Onsager's bound for 33 line charges in a round harmonic trap

33 classical line charges (or point vortices) move in a plane: 12 of kind A (charge q = 3, stiffness s = 1), 15 of kind B (charge q = 1, stiffness s = 3) and 6 of kind C (charge q = 3, stiffness s = 4). A pair at distance r has the energy −qq′ ln r, and the trap gives each particle qsρ²/2, where ρ is its distance from the centre. A charge 4 of the same sign is fixed at the centre. Enclose the lowest energy E₀.

Bounds are rounded outwards (lower ones down, upper ones up). Percentage gaps come from the printed bounds.

Onsager's idea is to smear each charge over a disc of radius a. By Newton's theorem that can only lower the repulsions, and it adds the self-energy q²(1/8 − ½ ln a). The result is a charged fluid, whose energy is convex in its density, so it can't lie below the fluid's equilibrium.

The fluid. A layer that encloses the charge y balances at ρ² = y/s, and adds (y/2)(1 − ln(y/s)) per unit charge, whose integral is y²(3/8 − ¼ ln(y/s)). Stiffer kinds lie inside, with empty gaps between them.
kind | y | ρ | energy
C | 4 to 22 | 1 to 2.345 | −30.775
B | 22 to 37 | 2.708 to 3.512 | −286.878
A | 37 to 73 | 6.083 to 8.544 | −2995.128
The total is −3312.781.

Smearing also raises a particle's trap energy by (1/4)qsa². The two costs are least at a² = q/s, when the disc has the fluid's density, and then total q²(3/8 − ½ ln a). The table uses the unrounded a.
kind | a | cost each | cost in all
A | 1.7321 | 0.90312 | 10.837
B | 0.5774 | 0.64965 | 9.745
C | 0.866 | 4.02228 | 24.134
Subtracting 44.716 gives E₀ ≥ −3357.50.

The best of 300 numerical descents gives −3357.50 ≤ E₀ ≤ −3354.10. Its particles lie at these ρ:
kind | fluid | crystal | 2a | median distance to the nearest particle of any kind
A | 6.08–8.54 | 12 at 7.31 | 3.46 | 3.79
B | 2.71–3.51 | 15 at 3.06–3.15 | 1.15 | 1.25
C | 1.00–2.35 | 6 at 1.70 | 1.73 | 1.47

Overlapping discs account for under 0.1% of the gap (uncertified, from unrounded values): 6 CC pairs within 1.73, the closest at 1.70. The rest is the smeared crystal's energy above the fluid's. Relative to Σq² = 177, the gap is 1.9%. Other shapes, each at its best size, do no better:
smearing | lower bound | gap
hollow rings | −3366.1 | 6.8%
Gaussian clouds | −3360.92 | 3.9%
discs of one radius, 1.076 | −3372.8 | 11%